Contact forces on a line: energy bounds for AAB, AAAB, AAAAB and AAAAAB with masses 1 : 4

Particles on a continuous line, at zero total momentum, have H = Σpᵢ²/2mᵢ − Σgᵢⱼ δ(xᵢ − xⱼ), with ħ = 1, masses m_A = 1 and m_B = 4, and couplings g_AA = 2 and g_AB = 3. Like particles are bosons. Bound the bottom E of the spectrum of AAB, AAAB, AAAAB and AAAAAB, and test its stability.

Bounds given as decimals are rounded outwards (lower ones down, upper ones up), and decimal values of ε down. Percentages come from the printed numbers.

Pairs. If the kinetic energy is shared out as Σaᵢⱼpᵢⱼ², with pᵢⱼ conjugate to xᵢ − xⱼ, each attractive pair contributes at least −g²/4a. With μ the reduced mass, the naive a = 1/[2μ(N − 1)], for N particles, drops the pairs' overall motion, and Hall and Post's a = (mᵢ + mⱼ)/(2μΣm) does not. Their optimized version also mixes spectators' momenta into each pᵢⱼ (particles are numbered alphabetically). Percentages are gaps to the best upper bound, relative to its size.
For AAB, the attractive pairs AA and AB get a = (1/2, 5/16) and E ≥ −2 + 2 × (−36/5) = −82/5 (57%), or a = (1/3, 25/48) and E ≥ −3 + 2 × (−108/25) = −291/25 (11%). With p₁₂ = (p₁ − p₂)/2 and p₁₃ = (p₁ − p₃)/2 − (3/11)p₂, the shares can be a = (0.4053, 0.4979), rounded down, and E ≥ −11.51 (10%).
For AAAB, the attractive pairs AA and AB get a = (1/3, 5/24) and E ≥ 3 × (−3) + 3 × (−54/5) = −207/5 (92%), or a = (2/7, 25/56) and E ≥ 3 × (−7/2) + 3 × (−126/25) = −1281/50 (19%). With p₁₂ = (p₁ − p₂)/2 and p₁₄ = (p₁ − p₄)/2 − (3/11)(p₂ + p₃), the shares can be a = (0.3374, 0.4135), rounded down, and E ≥ −25.22 (17%).
For AAAAB, the attractive pairs AA and AB get a = (1/4, 5/32) and E ≥ 6 × (−4) + 4 × (−72/5) = −408/5 (115%), or a = (1/4, 25/64) and E ≥ 6 × (−4) + 4 × (−144/25) = −1176/25 (24%). With p₁₂ = (p₁ − p₂)/2 and p₁₅ = (p₁ − p₅)/2 − (3/11)(p₂ + p₃ + p₄), the shares can be a = (0.28889, 0.35354), rounded down, and E ≥ −46.23 (22%).
For AAAAAB, the attractive pairs AA and AB get a = (1/5, 1/8) and E ≥ 10 × (−5) + 5 × (−18) = −140 (132%), or a = (2/9, 25/72) and E ≥ 10 × (−9/2) + 5 × (−162/25) = −387/5 (28%). With p₁₂ = (p₁ − p₂)/2 and p₁₆ = (p₁ − p₆)/2 − (3/11)(p₂ + p₃ + p₄ + p₅), the shares can be a = (0.25255, 0.30867), rounded down, and E ≥ −76.05 (26%).

Orderings. Cut space into the orderings of the particles, and split each contact's g into shares y and y′ for the two orderings that meet there. In one ordering, give the particles numbers u that step up by y from left to right. Completing the squares |∂ᵢΨ + 2mᵢuᵢΨ|², with Σmu shifted to 0, absorbs those shares and leaves the energy ε = −2[Σmu² − (Σmu)²/Σm], so E ≥ min ε. One choice is y = g/2. Another is Barta's, 2mᵢuᵢ = −∂ᵢ ln ψ for ψ = exp(−Σκᵢⱼ|xᵢ − xⱼ|) with κ = μg, and then ε is ψ's local energy. Mirror images are counted together.
For AAB, κ = 1 (AA) and 12/5 (AB).
ordering | ε for y = g/2 | 2mu from ψ | its ε
AAB | −35/3 | −17/5, −7/5, 24/5 | −241/25
ABA | −9 | −17/5, 0, 17/5 | −289/25
Halving is limited by AAB, where u = (0, 1, 5/2) and E ≥ −2[26 − 11²/6] = −35/3 (12%). Barta's choice is limited by ABA, and gives E ≥ −289/25 (11%).
For AAAB, κ = 1 (AA) and 12/5 (AB).
ordering | ε for y = g/2 | 2mu from ψ | its ε
AAAB | −178/7 | −22/5, −12/5, −2/5, 36/5 | −478/25
AABA | −138/7 | −22/5, −12/5, 12/5, 22/5 | −574/25
Halving is limited by AAAB, where u = (0, 1, 2, 7/2) and E ≥ −2[54 − 17²/7] = −178/7 (18%). Barta's choice is limited by AABA, and gives E ≥ −574/25 (6.6%).
For AAAAB, κ = 1 (AA) and 12/5 (AB).
ordering | ε for y = g/2 | 2mu from ψ | its ε
AAAAB | −46 | −27/5, −17/5, −7/5, 3/5, 48/5 | −826/25
AAABA | −37 | −27/5, −17/5, −7/5, 24/5, 27/5 | −194/5
AABAA | −34 | −27/5, −17/5, 0, 17/5, 27/5 | −1018/25
Halving is limited by AAAAB, where u = (0, 1, 2, 3, 9/2) and E ≥ −2[95 − 24²/8] = −46 (21%). Barta's choice is limited by AABAA, and gives E ≥ −1018/25 (7.5%).
For AAAAAB, κ = 1 (AA) and 12/5 (AB).
ordering | ε for y = g/2 | 2mu from ψ | its ε
AAAAAB | −670/9 | −32/5, −22/5, −12/5, −2/5, 8/5, 12 | −262/5
AAAABA | −62 | −32/5, −22/5, −12/5, −2/5, 36/5, 32/5 | −1502/25
AAABAA | −502/9 | −32/5, −22/5, −12/5, 12/5, 22/5, 32/5 | −1598/25
Halving is limited by AAAAAB, where u = (0, 1, 2, 3, 4, 11/2) and E ≥ −2[151 − 32²/9] = −670/9 (23%). Barta's choice is limited by AAABAA, and gives E ≥ −1598/25 (5.7%).

Best shares. Maximizing min ε, with y + y′ ≥ g at each contact, is a convex problem, whose solution is rounded here. The last column compares its multipliers with the orderings' probabilities in the best one-term trial state shown below, each rounded so that they add up to 1. For AAB:
ordering | y | ε | probability
AAB | 1, 1.383 | −10.46 | 0.563 / 0.581
ABA | 1.617, 1.617 | −10.46 | 0.437 / 0.419
So E ≥ −10.46, and with six decimals in y, E ≥ −10.457 (0.11%, 0.05 s).
For AAAB:
ordering | y | ε | probability
AAAB | 1, 1, 1.264 | −21.58 | 0.347 / 0.364
AABA | 1, 1.5, 1.736 | −21.57 | 0.653 / 0.636
So E ≥ −21.58, and with six decimals in y, E ≥ −21.567 (0.17%, 0.01 s).
For AAAAB:
ordering | y | ε | probability
AAAAB | 1, 1, 1, 1.14 | −37.88 | 0.228 / 0.252
AAABA | 1, 1, 1.38, 1.86 | −37.94 | 0.480 / 0.475
AABAA | 1, 1.62, 1.62, 1 | −37.96 | 0.292 / 0.273
So E ≥ −37.96, and with six decimals in y, E ≥ −37.929 (0.16%, 0.02 s).
For AAAAAB:
ordering | y | ε | probability
AAAAAB | 1, 1, 1, 1, 1.02 | −60.54 | 0.159 / 0.191
AAAABA | 1, 1, 1, 1.26, 1.98 | −60.55 | 0.356 / 0.358
AAABAA | 1, 1, 1.5, 1.74, 1 | −60.55 | 0.485 / 0.451
So E ≥ −60.55, and with six decimals in y, E ≥ −60.542 (0.16%, 0.02 s).

Upper bounds. The state exp(−Σ c × gap between neighbours) is continuous if each rate c depends only on the two groups that the gap separates, and an ordering then has weight Π1/c, as does its mirror image.
For AAB, ψ has c = 17/5 (A|AB) and 24/5 (B|AA), and the weighted mean of its ε gives E ≤ −10.43. Rates (3.4, 4.9) give −10.440, and a sum of six such terms gives −10.445 (0.2 s).
For AAAB, ψ has c = 22/5 (A|AAB), 36/5 (B|AAA) and 34/5 (AA|AB), and the weighted mean of its ε gives E ≤ −21.50. Rates (4.3, 7.5, 6.8) give −21.526, and a sum of six such terms gives −21.531 (0.2 s).
For AAAAB, ψ has c = 27/5 (A|AAAB), 48/5 (B|AAAA), 44/5 (AA|AAB) and 51/5 (AB|AAA), and the weighted mean of its ε gives E ≤ −37.80. Rates (5.3, 10, 8.7, 10) give −37.810, and a sum of six such terms gives −37.867 (2.0 s).
For AAAAAB, ψ has c = 32/5 (A|AAAAB), 12 (B|AAAAA), 54/5 (AA|AAAB), 68/5 (AB|AAAA) and 66/5 (AAA|AAB), and the weighted mean of its ε gives E ≤ −1750/29. A sum of six such terms gives −60.446 (2.5 s).

Result. The same method bounds the fragments, whose energies are the break-up thresholds. For AAB, −10.457 ≤ E ≤ −10.445. The thresholds obey E(AB) ≥ −18/5 and E(AA) ≥ −1, so AAB is stable by at least 6.8. For AAAB, −21.567 ≤ E ≤ −21.531. The thresholds obey E(AAB) ≥ −10.457, E(AB) + E(AA) ≥ −4.600 and E(AAA) ≥ −4.000, so AAAB is stable by at least 11. For AAAAB, −37.929 ≤ E ≤ −37.867. The thresholds obey E(AAAB) ≥ −21.567, E(AAB) + E(AA) ≥ −11.457, E(AAAA) ≥ −10.000 and E(AAA) + E(AB) ≥ −7.600, so AAAAB is stable by at least 16. For AAAAAB, −60.542 ≤ E ≤ −60.446. The thresholds obey E(AAAAB) ≥ −37.929, E(AAAB) + E(AA) ≥ −22.567, E(AAAAA) ≥ −20.000 and E(AAB) + E(AAA) ≥ −14.457, and the rest are no lower than the last, so AAAAAB is stable by at least 22.